Quenched free energy of a disordered frustrated Ising chain

Ising spins ± sit on an infinite chain. A step adds a spin, with weight x if it equals the last one, times y if it differs from the one before that. Steps are independently of type A with y = 3 or B with y = 4, with probabilities 2/3 and 1/3, and x = 3 throughout. Bound γ = lim ⟨ln Z⟩/N = −βf per step.

Bounds are rounded outwards (lower ones down, upper ones up), as are the least and greatest ratios below. Gaps come from the printed numbers.

The state is the last two spins, equal or not. From the old state (row) to the new (column), the transfer matrices are A = [3 3; 9 1] and B = [3 4; 12 1].

By Jensen, averaging Z itself bounds γ from above: (2/3)A + (1/3)B = [9 10; 30 3]/3 has the characteristic polynomial 3λ² − 12λ − 91 and top eigenvalue (6 + √309)/3 ≈ 7.8595, so γ ≤ 2.0618. Multiplying each type's matrix by some c > 0 only adds ⟨ln c⟩ to γ, but can improve this annealed bound (Morita). Annealing shifts the types' frequencies to 0.618 and 0.382, and c = (5, 4) counters that. It gives [42 46; 138 14]/3, with eigenvalue (28 + 4√409)/3 ≈ 36.2983, and subtracting (2/3) ln 5 + (1/3) ln 4 leaves γ ≤ 2.0568. Such weights on runs of 2, 3 and 4 steps give 2.0566966, 2.0566966 and 2.0566966. From below, ln Z is convex in the entries' logarithms, so each entry may be replaced by its geometric mean: [3 3.3019; 9.9058 1] has eigenvalue 7.8059, and γ ≥ 2.0548.

End the product of matrices with the column e = (2, 3), which doesn't change γ. A step M after the k steps W multiplies Z by a weighted mean of the ratios of WMe's components to We's, whatever came earlier. So the mean logarithms of the least and greatest ratio bound γ.
k = 0: Ae = (15, 21): 7 to 15/2; Be = (18, 27): 9. So (2/3) ln 7 + (1/3) ln 9 ≤ γ ≤ (2/3) ln(15/2) + (1/3) ln 9, or 2.029 ≤ γ ≤ 2.076.
k = 1: AAe = (108, 156): 36/5 to 52/7; ABe = (135, 189): 9; BAe = (129, 201): 43/6 to 67/9; BBe = (162, 243): 9. So (4/9) ln(36/5) + (1/3) ln 9 + (2/9) ln(43/6) ≤ γ ≤ (4/9) ln(52/7) + (1/3) ln 9 + (2/9) ln(67/9), or 2.047 ≤ γ ≤ 2.070.
k = 2: AAAe = (792, 1128): 94/13 to 22/3; AABe = (972, 1404): 9; ABAe = (990, 1362): 454/63 to 22/3; ABBe = (1215, 1701): 9; BAAe = (948, 1452): 484/67 to 316/43; BABe = (1161, 1809): 9; BBAe = (1191, 1749): 583/81 to 397/54; BBBe = (1458, 2187): 9. So 2.050 ≤ γ ≤ 2.062.
k = 3: AAAAe = (5760, 8256): 80/11 to 344/47; AAABe = (7128, 10152): 9; AABAe = (7056, 10272): 196/27 to 856/117; AABBe = (8748, 12636): 9; ABAAe = (7200, 9984): 80/11 to 7.331; ABABe = (8910, 12258): 9; ABBAe = (8820, 12468): 196/27 to 7.330; ABBBe = (10935, 15309): 9; BAAAe = (6888, 10632): 574/79 to 886/121; BAABe = (8532, 13068): 9; BABAe = (8418, 13242): 7.250 to 7.321; BABBe = (10449, 16281): 9; BBAAe = (8652, 12828): 7.264 to 7.335; BBABe = (10719, 15741): 9; BBBAe = (10569, 16041): 7.248 to 7.335; BBBBe = (13122, 19683): 9. The unrounded ratios give 2.0545 ≤ γ ≤ 2.0598.

Gaps are relative to the plain annealed bound's excess over the last row's midpoint, 0.0051.
k | sequences | γ ≥ | γ ≤ | gap | time
3 | 16 | 2.0545 | 2.0598 | 104% | <0.01 s
4 | 32 | 2.0551 | 2.0578 | 53% | <0.01 s
5 | 64 | 2.0561 | 2.0575 | 27% | <0.01 s
6 | 128 | 2.05634 | 2.05695 | 12% | <0.01 s
7 | 256 | 2.05657 | 2.05687 | 5.9% | <0.01 s
8 | 512 | 2.05661 | 2.05676 | 2.9% | <0.01 s
10 | 2,048 | 2.056676 | 2.056711 | 0.69% | 0.01 s
12 | 8,192 | 2.0566918 | 2.0566999 | 0.16% | 0.05 s
14 | 32,768 | 2.0566954 | 2.0566974 | 0.039% | 0.2 s
16 | 131,072 | 2.05669627 | 2.05669673 | 0.0090% | 0.7 s

The periodic chain ABA = [270 150; 450 154] grows at 2.05668 per step, below γ. Long pure stretches, with eigenvalues 2 + 2√7 and 9, give 2.0569, above γ.